Building a superpotential for the Debye-screened Cornell potential for bottom–charm mesons, one function at a time

In the continuum in three dimensions, H = −0.4∇² + V(r), in GeV and GeV⁻¹, for a reduced mass of 1.25, with V(r) = −0.5e^(−0.2r)/r + (1 − e^(−0.2r)). Bound the lowest level E with ℓ = 0 and with ℓ = 1 by factorizing H. Errors are relative to the binding energy below V(∞) = 1.

Bounds are rounded outwards (lower ones down, upper ones up). Errors come from the printed numbers, unless stated otherwise.

For ℓ = 0 and any φ(r), let A = d/dr − 1/r + φ. On reduced radial functions H = 0.4A†A + L, where L = V + 0.4(φ′ + 2φ/r − φ²), so E ≥ inf L (Barta), as A†A ≥ 0. If the solution of Au = 0 has a finite norm and energy, it gives the upper bound ⟨L⟩. Maximizing inf L is a convex problem. Of 27 candidate terms, each step adds the one that does best and can be rounded and proved in interval arithmetic, with near ties going to the shorter formula. A few of the others, picked by rank, are compared with it, using unrounded and uncertified optima. The tables give each step's bounds, L at a few radii, and the time to round and prove the lower bound. Errors are measured from the middle of the node count's interval.

1. Alone, a constant leaves an error of 8.2%. Using 1/(5 + r) instead would make it 1.9 times as large, and using e^(−0.2r) instead would make it 2.1 times as large. With φ = 0.9, L = 0.72/r + 0.676 − 0.5e^(−0.2r)/r − e^(−0.2r) ≥ 0.161, tightest at r ≈ 1.2. Here u = r exp(−0.9r).
2. Adding r/(25 + r²) removes 95% of the error. That gain would be 98% as large with r e^(−0.04r²), 88% with r/√(4 + r²) and under 1% with 1/r. With φ = 0.65 + 4.49r/(25 + r²), L = 0.52/r + 0.831 − 0.5e^(−0.2r)/r − e^(−0.2r) + 5.388/(25 + r²) − 2.3348r/(25 + r²) − 11.65604r²/(25 + r²)² ≥ 0.2219, tightest at r ≈ 0.70 and 2.3. Here u = r (25 + r²)^(−2.245) exp(−0.65r).
3. Adding 1/(5 + r) removes 67% of the error. That gain would be 79% as large with r e^(−r²), 50% with e^(−2r) and under 1% with 1/r. With φ = 39/28 + 1.6r/(25 + r²) − 3.794/(5 + r), L = 39/(35r) + 439/1960 − 0.5e^(−0.2r)/r − e^(−0.2r) − 3.0352/(r(5 + r)) + 4.2276/(5 + r) + 1.92/(25 + r²) − 312r/(175(25 + r²)) − 4.2401744/(5 + r)² + 4.85632r/((5 + r)(25 + r²)) − 2.304r²/(25 + r²)² ≥ 0.22392, tightest at r ≈ 0.77, 2.2 and ∞.
4. Adding r e^(−r²) removes 55% of the error. That gain would be 73% as large with r/(1 + r²). With φ = 1.39 + 1.69r/(25 + r²) − 3.8196/(5 + r) + 0.0071r e^(−r²), φ′ = −1.69(5 + r)(r − 5)/(25 + r²)² + 3.8196/(5 + r)² + 0.0071(1 − 2r²)e^(−r²) and L ≥ 0.22447, tightest at r ≈ 1.1 and 2.5.
5. Adding r e^(−0.04r²) removes 44% of the error. That gain would be 5.0% as large with 1/(0.5 + r). With φ = 1.39 + 2.86r/(25 + r²) − 3.817/(5 + r) + 0.0062r e^(−r²) − 0.0468r e^(−0.04r²), φ′ = −2.86(5 + r)(r − 5)/(25 + r²)² + 3.817/(5 + r)² + 0.0062(1 − 2r²)e^(−r²) + 0.001872(2r² − 25)e^(−0.04r²) and L ≥ 0.22467, tightest at r ≈ 0.96 and 2.8.

A validated node count gives 0.224921902 < E < 0.224921903.
step | lower | error | upper | error | L(0.2) | L(0.76) | L(1.5) | L(2.4) | L(4) | time
1 | 0.161 | 8.2% | 0.2306 | 0.73% | 0.913 | 0.199 | 0.168 | 0.228 | 0.351 | 6 ms
2 | 0.2219 | 0.39% | 0.225005 | 0.011% | 0.2640 | 0.2221 | 0.2238 | 0.2220 | 0.2482 | 20 ms
3 | 0.22392 | 0.13% | 0.2249313 | 0.0012% | 0.2401 | 0.22395 | 0.22428 | 0.22402 | 0.23374 | 70 ms
4 | 0.22447 | 0.058% | 0.2249282 | 0.00081% | 0.22472 | 0.22467 | 0.22471 | 0.22449 | 0.23189 | 0.1 s
5 | 0.22467 | 0.033% | 0.224921969 | 8.6×10⁻⁶% | 0.22550 | 0.22473 | 0.22504 | 0.22484 | 0.22597 | 0.2 s

Refitting without one term multiplies the final unrounded error by 6.0 (a constant), 3.4 (r/(25 + r²)), 3.7 (1/(5 + r)), 2.7 (r e^(−r²)) and 1.8 (r e^(−0.04r²)). At step 2 the dual optimum (uncertified), the lowest-energy distribution that these terms can't rule out, puts probabilities 0.46 and 0.54 at r ≈ 0.70 and 2.3. Its ⟨r⟩ ≈ 1.56 and ⟨V⟩ ≈ −0.101 compare with the true 1.58 and −0.100.

For ℓ = 1, L = V + 0.4(φ′ + 4φ/r − φ²).

1. Alone, a constant leaves an error of 10%. Using 1/(10 + r) instead would make it 1.6 times as large, and using e^(−0.1r) instead would make it 1.7 times as large. With φ = 0.8, L = 1.28/r + 0.744 − 0.5e^(−0.2r)/r − e^(−0.2r) ≥ 0.527, tightest at r ≈ 2.7. Here u = r² exp(−0.8r).
2. Adding r e^(−0.1r) removes 95% of the error. That gain would be 95% as large with r e^(−0.01r²). With φ = 0.39 + 0.1782r e^(−0.1r), L = 0.624/r + 0.93916 + 0.3564e^(−0.1r) − 0.0627264r e^(−0.1r) − 0.5e^(−0.2r)/r − e^(−0.2r) − 0.012702096r²e^(−0.2r) ≥ 0.568, tightest at r ≈ 2.2 and 5.7. Here u = r² exp(−0.39r + 17.82e^(−0.1r) + 1.782r e^(−0.1r)).
3. Adding r/√(4 + r²) removes 93% of the error. That gain would be 97% as large with r e^(−0.5r). With φ = 0.328 + 0.1638r e^(−0.1r) + 0.10816r/√(4 + r²), φ′ = 0.01638(10 − r)e^(−0.1r) + 0.43264/(4 + r²)^(3/2) and L ≥ 0.5698, tightest at r ≈ 1.4 and 4.1.

A validated node count gives 0.56994132 < E < 0.56994133.
step | lower | error | upper | error | L(0.8) | L(1.9) | L(2.9) | L(4.3) | L(7) | time
1 | 0.527 | 10% | 0.5763 | 1.5% | 0.959 | 0.554 | 0.529 | 0.569 | 0.663 | 6 ms
2 | 0.568 | 0.45% | 0.569972 | 0.0071% | 0.6102 | 0.5686 | 0.5687 | 0.5689 | 0.5695 | 20 ms
3 | 0.5698 | 0.033% | 0.5699428 | 0.00034% | 0.57079 | 0.56981 | 0.56984 | 0.56981 | 0.57378 | 70 ms

At step 3 the dual optimum (uncertified), the lowest-energy distribution that these terms can't rule out, puts probabilities 0.134, 0.343 and 0.523 at r ≈ 1.28, 2.28 and 4.03. Its ⟨r⟩ ≈ 3.06 and ⟨V⟩ ≈ 0.328 compare with the true 3.08 and 0.327.

These factorizations alone put the excitation energy between 0.34487 and 0.34528.